Exact dimer ground states of a spin-½ chain with two dimers and a lone spin per cell

Each cell n ∈ ℤ has spins aₙ, bₙ, cₙ, dₙ and fₙ of length ½ (ħ = 1), in that order. With Tₙ = aₙ + bₙ and Uₙ = cₙ + dₙ,

H = D + λV, D = Σₙ [0.5 Tₙ² + 0.5 Uₙ²], V = Σₙ [cₙ·Tₙ + 2 aₙ₊₁·Tₙ + aₙ·Uₙ + fₙ·Uₙ].

Singlets on these dimers have energy 0. Bracket the range −λ₋ ≤ λ ≤ λ₊ in which no state is lower.

Bounds are rounded outwards (lower ones down, upper ones up). Percentages come from the printed bounds.

If C is a spin, or a sum of spins, outside a dimer of total spin T, and has length at most ℓ, then −r T²/2 ≤ C·T ≤ ℓ T²/2, with r = 1 for ℓ = ½ and ℓ + 1 otherwise, the triplet being the worst case. H ≥ 0 as long as each dimer's term in D pays for its terms in λV.

For λ > 0, the terms of V, grouped by dimer, obey (cₙ + aₙ₊₁)·Tₙ + aₙ₊₁·Tₙ ≥ −(2 + 1) Tₙ²/2 and (aₙ + fₙ)·Uₙ ≥ −2 Uₙ²/2, so λ₊ ≥ 1/3. H is also the sum of the translates of

0.38 T₁² + 0.12 T₂² + 0.23 U₁² + 0.27 U₂² + λ[0.14 c₁·T₁ + 0.86 c₂·T₂ + 2 a₂·T₁ + 0.02 a₁·U₁ + 0.98 a₂·U₂ + f₁·U₁],

which on a₁…d₂ first turns negative at |λ| = 0.4080 for total spin ½, 0.4080 for 3/2, 0.5583 for 5/2 and 1.0196 for 7/2 (and no sooner for any other), so λ₊ ≥ 0.408.

Any state with ⟨λV⟩ < 0 wins once |λ| > ⟨D⟩/|⟨V⟩|. Trial states that gained little or nothing are left out. As a product state that repeats every cell, couple b₁ with a₂ to a singlet, so that ⟨b₁·a₂⟩ = −3/4; likewise c₁ with d₁; point f₁ up. Per cell this has ⟨D⟩ = 3/4 and ⟨V⟩ = −3/2, so λ₊ ≤ 1/2. The best state of a finite run, with singlets and unpolarized lone spins elsewhere, gives λ₊ ≤ 0.4732 on a₁…b₃ (total spin 0). Matrix-product states of bond dimension χ give λ₊ ≤ 0.8803/1.9316 ≤ 0.4558 (χ = 8), 0.7931/1.7625 ≤ 0.45 (χ = 16) and 0.7957/1.7723 ≤ 0.449 (χ = 32). The shares printed above for a₁…d₂ are rounded, so its optimized bound below is higher. Sharing each term among its copies in a cluster, equally or optimally, gives these lower bounds on λ₊:

best cluster tried of each length | equal shares | optimized | short of 0.449 by | time
a₁…a₂ | 0.389 | 0.389 | 13% | 0.02 s
f₁…a₃ | 0.389 | 0.389 | 13% | 0.02 s
d₁…a₃ | 0.389 | 0.389 | 13% | 0.02 s
a₁…d₂ | 0.323 | 0.409 | 8.9% | 0.06 s
a₁…f₂ | 0.351 | 0.411 | 8.5% | 0.1 s
a₁…a₃ | 0.389 | 0.424 | 5.6% | 0.5 s
a₁…b₃ | 0.358 | 0.424 | 5.6% | 3 s

So 0.424 ≤ λ₊ ≤ 0.449. The lower bound comes from the row a₁…a₃, and the upper from the state with χ = 32, by separate certificates that are not printed.

For λ < 0, the terms of −V, grouped by dimer, obey −(cₙ + aₙ₊₁)·Tₙ − aₙ₊₁·Tₙ ≥ −(1 + 1/2) Tₙ²/2 and −(aₙ + fₙ)·Uₙ ≥ −Uₙ²/2, so λ₋ ≥ 2/3. H is also the sum of the translates of

0.5 T₁² + 0.5 U₁² + λ[c₁·T₁ + 2 a₂·T₁ + a₁·U₁ + f₁·U₁],

which on a₁…a₂ first turns negative at |λ| = 9.1978 for total spin 0, 0.8229 for 1, 0.7597 for 2 and 0.8000 for 3, so λ₋ ≥ 0.759.

As a product state that repeats every cell, point a₁, b₁, c₁, d₁, f₁ up. Per cell this has ⟨D⟩ = 2 and ⟨V⟩ = 5/2, so λ₋ ≤ 4/5. Matrix-product states give λ₋ ≤ 1.2163/1.5941 ≤ 0.7631 (χ = 8) and 1.1888/1.5595 ≤ 0.7623 (χ = 16). Clusters give these lower bounds on λ₋:

best cluster tried of each length | equal shares | optimized | short of 0.7623 by | time
a₁…a₂ | 0.7596 | 0.7596 | 0.35% | 0.02 s
f₁…a₃ | 0.7596 | 0.7596 | 0.35% | 0.03 s
d₁…a₃ | 0.7596 | 0.7596 | 0.35% | 0.04 s
a₁…d₂ | 0.551 | 0.7597 | 0.34% | 0.08 s
a₁…f₂ | 0.571 | 0.7597 | 0.34% | 0.2 s
a₁…a₃ | 0.7596 | 0.7606 | 0.22% | 0.6 s
f₁…a₄ | 0.7596 | 0.7606 | 0.22% | 3 s

So 0.7606 ≤ λ₋ ≤ 0.7623. The lower bound comes from the row a₁…a₃, and the upper from the state with χ = 16, by separate certificates that are not printed.